Bounds on the lowest ²E′ and ⁴A₂′ levels of BH₃⁵⁺ (centred triangle, R = 0.8 bohr)

Three electrons move in the continuum around fixed nuclei: H(1), H(2) and H(3) form an equilateral triangle, at a distance R from B at its centre, where R = 0.8. In atomic units Ĥ = h₁ + h₂ + h₃ + 1/r₁₂ + 1/r₁₃ + 1/r₂₃, with h = −∇²/2 − 5/r_B − 1/r_H(1) − 1/r_H(2) − 1/r_H(3). Energies omit the nuclear repulsion, 3·5/0.8 + 3·1/1.386 ≈ 20.915. The point group is D3h, with B at (0, 0, 0), H(1) at (0.80, 0, 0), H(2) at (−0.40, 0.69, 0) and H(3) at (−0.40, −0.69, 0). In each of the sectors ²E′ (transforming like x) and ⁴A₂′ (transforming like y(3x² − y²)), the levels are E₀ ≤ E₁ ≤ …, with each multiplet counted once. Enclose E₀.

Bounds are rounded outwards (lower ones and ρ down, upper ones up). Percentage gaps come from the printed numbers.

The simplest bound unites the centres. With the hydrogen-like g_A = −∇²/2 − 8/r_A, h = (5/8)g_B + (1/8)g_H(1) + (1/8)g_H(2) + (1/8)g_H(3), so dropping the repulsion and filling each g's shells gives at least −72 for doublets (1s² 2s) and −48 for quartets (1s 2s 2p). The states of h below −1.59 are counted by the eigenvalues above 1 of its Birman–Schwinger kernel. Expanding that in 2024 Sturmians, with a bound on the rest, shows that eigenvalue number 31 is at most 0.915, so there are only 30: 7×a₁′ + 6×e′ + 4×a₂″ + 3×e″ + a₂′. Gaussian orbitals |i⟩ approximate those, and 2×a₂″ + 3×e′ + 3×a₁′ + e″ more allow for correlation. Bounds on their residuals prove h ≥ Σ eᵢ|i⟩⟨i| − 1.59(1 − P), where P projects on all 43. These are the main ones used below, with their radius about the centre of charge, their mean inverse distance from each kind of centre (which shows where they sit) and their e:

orbital | √⟨r²⟩ | ⟨1/r_B⟩ | ⟨1/r_H(1)⟩ | e
1a₁′ | 0.345 | 5.00 | 1.25 | −16.250
1e′ | 0.882 | 1.47 | 1.25 | −6.618
2a₁′ | 1.06 | 1.58 | 1.08 | −6.073
1a₂″ | 0.908 | 1.46 | 0.98 | −5.945
2e′ | 1.4 | 0.87 | 0.89 | −3.623
1e″ | 1.5 | 0.80 | 0.73 | −3.314
3e′ | 1.9 | 0.76 | 0.65 | −3.125
1a₂′ | 2.3 | 0.51 | 0.53 | −2.051
4e′ | 2.7 | 0.49 | 0.50 | −2.013

Without repulsion a configuration has its bare energy, the sum of its e. Bazley's projection restores part of the repulsion: by Cauchy–Schwarz, 1/r₁₂ is at least the operator that is (Q r₁₂ Q)⁻¹ on a set Q of orbital pairs and 0 elsewhere. One use of it is to split Ĥ into pairs, as half the sum of hᵢ + hⱼ + 2/rᵢⱼ. Each term is then above −20.480 (³E′) as a triplet and −27.192 (¹A₁′) as a singlet. That gives (3/4)(−20.480 − 27.192) ≥ −35.754 for doublets, which have on average 3/2 pairs of each kind, and (3/2)(−20.480) ≥ −30.720 for quartets, whose three pairs are all triplets. With the three projected repulsions kept together, a state with an electron outside P is only known to lie above the other two electrons' bound plus that electron's −1.59. That is a ceiling on the bounds, at −29.754 − 1.59 = −31.344 for doublets and −21.634 − 1.59 = −23.224 for quartets. With all pairs in Q, the sectors with the lowest bounds are:

sector | lowest configuration | bare | configurations | E₀ ≥
²E′ | (1a₁′)² 1e′ | −16.250 − 16.250 − 6.618 = −39.118 | 4601 | −33.933
²A₁′ | (1a₁′)² 2a₁′ | −16.250 − 16.250 − 6.073 = −38.573 | 2583 | −33.686
²A₂″ | (1a₁′)² 1a₂″ | −16.250 − 16.250 − 5.945 = −38.445 | 2394 | −33.320
²E″ | (1a₁′)² 1e″ | −16.250 − 16.250 − 3.314 = −35.814 | 4226 | −31.678
²A₂′ | (1a₁′)² 1a₂′ | −16.250 − 16.250 − 2.051 = −34.551 | 2019 | ceiling
⁴A₂′ | 1a₁′ (1e′)² | −16.250 − 6.618 − 6.618 = −29.486 | 1006 | −26.150
⁴E′ | 1a₁′ 1e′ 2a₁′ | −16.250 − 6.618 − 6.073 = −28.941 | 2094 | −25.930
⁴E″ | 1a₁′ 1e′ 1a₂″ | −16.250 − 6.618 − 5.945 = −28.813 | 2014 | −25.502
⁴A₂″ | 1a₁′ 2a₁′ 1a₂″ | −16.250 − 6.073 − 5.945 = −28.268 | 1086 | −25.262
⁴A₁′ | 1a₁′ 1e′ 2e′ | −16.250 − 6.618 − 3.623 = −26.491 | 1099 | −23.887

The next bare energies in ²E′ are (1a₁′)² 2e′ at −36.123, (1a₁′)² 3e′ at −35.625 and (1a₁′)² 4e′ at −34.513. The next bare energies in ⁴A₂′ are 1a₁′ 1e′ 2e′ at −26.491, 1a₁′ 1e′ 3e′ at −25.993 and 1a₁′ 1e′ 4e′ at −24.881. With Q limited to pairs of the lowest orbitals (47 s in all), the ceiling and the first two levels' bounds are:

orbitals | ²E′ ceiling | E₀ ≥ | E₁ ≥ | ⁴A₂′ ceiling | E₀ ≥ | E₁ ≥
3 | −31.787 | −34.575 | −33.821 | −23.914 | −26.452 | −25.397
4 | −31.691 | −34.468 | −33.725 | −23.786 | −26.427 | −25.383
5 | −31.688 | −34.464 | −33.722 | −23.349 | −26.427 | −25.383
8 | −31.687 | −34.455 | −33.223 | −23.346 | −26.407 | −24.882
13 | −31.680 | −34.393 | −32.242 | −23.309 | −26.331 | −24.014
18 | −31.657 | −34.368 | −32.208 | −23.307 | −26.324 | −23.992
30 | −31.644 | −34.339 | −32.191 | −23.296 | −26.301 | −23.976
36 | −31.606 | −34.241 | −32.125 | −23.260 | −26.219 | −23.914
43 | −31.344 | −33.933 | −31.860 | −23.224 | −26.150 | −23.875

For a normalized ψ of K symmetrized correlated Gaussians, λ = ⟨Ĥ⟩ is an upper bound and r = (Ĥ − λ)ψ is the residual. If λ < ρ ≤ E₁, then (Ĥ − E₀)(Ĥ − ρ) ≥ 0, which gives Temple's E₀ ≥ λ − ‖r‖²/(ρ − λ). Even with half its kinetic energy, h is certified to stay above −30. So with T the electrons' kinetic energy and any s > 0, Ĥ + c ≥ (T + s)/2 for c = 90 + s/2. Dividing the product by Ĥ + c discounts the residual's short wavelengths, and gives the weighted bound E₀ ≥ λ − μ(ρ + c)/(ρ − λ) for a certified μ ≥ 2⟨r|(T + s)⁻¹|r⟩. Both norms are rounded up far enough to cover the rounding of λ.

²E′ has ρ = −31.86, s = 20 and c = 100:

K | λ | ‖r‖² | μ | Temple's bound | weighted bound | seconds
2 | −32.965 | 298 | 1.18 | −302.7 | −105.730 | 0.4
4 | −33.381 | 207 | 0.467 | −169.5 | −54.303 | 0.8
8 | −33.571 | 103 | 0.153 | −93.8 | −39.665 | 1.9
16 | −33.636 | 70.0 | 0.0549 | −73.1 | −35.743 | 5.6
32 | −33.661 | 47.0 | 0.0143 | −59.8 | −34.203 | 22
64 | −33.667 | 19.6 | 0.00318 | −44.6 | −33.787 | 67
128 | −33.6684 | 11.8 | 0.000681 | −40.20 | −33.6941 | 250

In the last row ρ − λ = 1.8084, so the weighted bound subtracts 0.000681·68.14/1.8084 ≤ 0.0257.

⁴A₂′ has ρ = −23.875, s = 20 and c = 100:

K | λ | ‖r‖² | μ | Temple's bound | weighted bound | seconds
2 | −25.552 | 174 | 0.834 | −129.4 | −63.411 | 0.4
4 | −25.895 | 122 | 0.290 | −86.3 | −36.824 | 1.1
8 | −26.055 | 76.6 | 0.0908 | −61.2 | −29.226 | 1.9
16 | −26.094 | 44.1 | 0.0272 | −46.0 | −27.028 | 6.2
32 | −26.106 | 23.5 | 0.00654 | −36.7 | −26.330 | 21
64 | −26.1096 | 13.3 | 0.00180 | −32.07 | −26.1710 | 65
128 | −26.1102 | 6.15 | 0.000414 | −28.87 | −26.1243 | 250

In the last row ρ − λ = 2.2352, so the weighted bound subtracts 0.000414·76.125/2.2352 ≤ 0.0141.

Here are the lower bounds together. In brackets is each one's gap to the best upper bound, relative to the ionization energy (the ion's ground energy, from a separate trial function, less this level's upper bound: −29.524 + 33.668 = 4.144 for ²E′) and the mean electron repulsion (3.182 for ⁴A₂′).

method | ²E′ | ⁴A₂′
united centres | −72 (925%) | −48 (688%)
bare | −39.118 (132%) | −29.486 (106%)
pairs | −35.754 (50%) | −30.720 (145%)
Bazley, 43 orbitals | −33.933 (6.4%) | −26.150 (1.3%)
Temple | −40.20 (158%) | −28.87 (87%)
weighted | −33.6941 (0.62%) | −26.1243 (0.44%)
E₀ ∈ | [−33.6941, −33.6684] | [−26.1243, −26.1102]

⁴A₂′ − ²E′ is in [7.5441, 7.5839], and the first row whose bound on ⁴A₂′ proves that order is "bare". Adding at least 20.915 for the centres puts ²E′ above −12.780, at least 9.692 above separated ground-state B³⁺ + H + H⁺ + H⁺ (at most −(5 − 5/16)² − 1/2 ≤ −22.472, by a screened 1s² trial function). Adding at least 20.915 for the centres puts ⁴A₂′ above −5.210, at least 8.290 above separated ground-state B⁴⁺ + H + H + H⁺ (−25/2 − 1/2 − 1/2 = −13.5). With only ²A₁′ ≥ −33.686 from Bazley's projection, this does not prove ²E′ to be the lowest doublet. The lowest quartet is ⁴A₂′, as the same methods give ⁴E′ ≥ −25.930, ⁴E″ ≥ −25.502, ⁴A₂″ ≥ −25.262 and at least −23.887 in every other sector. The last trial functions have these means, which are not bounds (Σ runs over the electrons or their pairs, and equivalent centres are averaged):

state | kinetic energy | r₁₂ | Σ1/rᵢⱼ | Σ1/r_B | Σ1/r_H(1)
²E′ | 24.971 | 0.869 | 5.065 | 10.546 | 3.658
⁴A₂′ | 19.210 | 1.13 | 3.182 | 7.516 | 3.641